Stability against breakup of α μ⁺ K⁻ K⁻

Four point charges move in continuous three-dimensional space, with H = Σ pᵢ²/2mᵢ + Σᵢ<ⱼ qᵢqⱼ/rᵢⱼ and ħ = 1. Particles 1 to 4 are α, K⁻, K⁻, μ⁺, with charges +2, −1, −1, +1 and masses 35.28, 4.672, 4.672, 1 in muon masses, so that energies are in muonic hartree. Only Coulomb forces act, and nothing decays. E is the bottom of the spectrum, at zero total momentum, with identical particles symmetric in space. Labels such as 12 name groups of particles. Is there a bound state, and by how much?

All bounds are rounded outwards (lower ones down, upper ones up). Percentages come from the printed numbers and, except the first trial function's, are rounded down.

By the HVZ theorem the continuum starts at the lowest breakup into two fragments. A trial energy proves binding only against lower bounds on those. A fragment with no attraction counts as 0, and a pair with attraction −g/r and ν = 1/mᵢ + 1/mⱼ has −g²/(2ν). Triples are bounded below by a verified local energy (Barta) or by their pairs. Upper bounds come from Gaussians or from their own breakups. Rounded outwards:
12 (α K⁻), 13: g = 2, ν = 1/35.28 + 1/4.672, energy [−8.251310, −8.251309]
24 (K⁻ μ⁺), 34: g = 1, ν = 1/4.672 + 1, energy [−0.411848, −0.411847]
123 (α K⁻ K⁻): [−11.953280, −11.928962], at least 44% below its pair 12
124 (α K⁻ μ⁺), 134: [−8.263360, −8.251309], not shown to be below its pair 12
234 (K⁻ K⁻ μ⁺): [−0.446475, −0.444718], at least 7.9% below its pair 24

The breakups, up to symmetry, are:
fragments | their charges | energy
123 + 4 | 0, +1 | [−11.953280, −11.928962]
12 + 34 | +1, 0 | [−8.663158, −8.663156]
124 + 3 | +2, −1 | [−8.263360, −8.251309]
234 + 1 | −1, +2 | [−0.446475, −0.444718]
14 + 23 | +3, −2 | 0
The lowest is 123 + 4.

A first trial function is exp(−Σ aᵢⱼrᵢⱼ²), with a₁₂ = a₁₃ = 13, a₂₄ = a₃₄ = 0.0013 and the rest zero. Its kinetic energy is (3/2)Σaν ≈ (3/2)(2 × 13 × 0.2424 + 2 × 0.0013 × 1.214) ≈ 9.46. Each ⟨1/r⟩ is √(8/(πΩ)), where Ω is the pair's resistance in a network of conductances aᵢⱼ: Ω₁₂ = Ω₁₃ = 0.07692, Ω₁₄ = 384.7, Ω₂₃ = 0.1538, Ω₂₄ = Ω₃₄ = 384.7. The potential energy is −4 × 5.754 + 2 × 0.08136 + 4.069 − 2 × 0.08136 ≈ −18.95. The total, about −9.49, is 21% short of −11.953280.

Sums of such Gaussians, symmetrized and with every aᵢⱼ locally optimized as a random search adds terms, under a growing cap on their widths, give in ball arithmetic the upper bounds U. Margins are relative, and rounded down.
Gaussians | U | margin below −11.953280 | below −11.928962 (no proof) | seconds
1 | −10.5529 | −11.8% | −11.6% | 0.07
3 | −11.7661 | −1.57% | −1.37% | 0.3
8 | −11.9131 | −0.337% | −0.133% | 0.7
20 | −11.928082 | −0.211% | −0.00738% | 1.5
60 | −11.928473 | −0.208% | −0.00410% | 3.2
200 | −11.928901 | −0.204% | −5.12×10⁻⁴% | 13

The best U stays 6.1×10⁻⁵ above the fragments' upper bound, with ⟨r₂₄⟩ = 130 in the last trial state. So no binding is found, though these bounds don't exclude it. A separate splitting of H into triples gives E ≥ −12.058, so the binding energy is at most 0.130.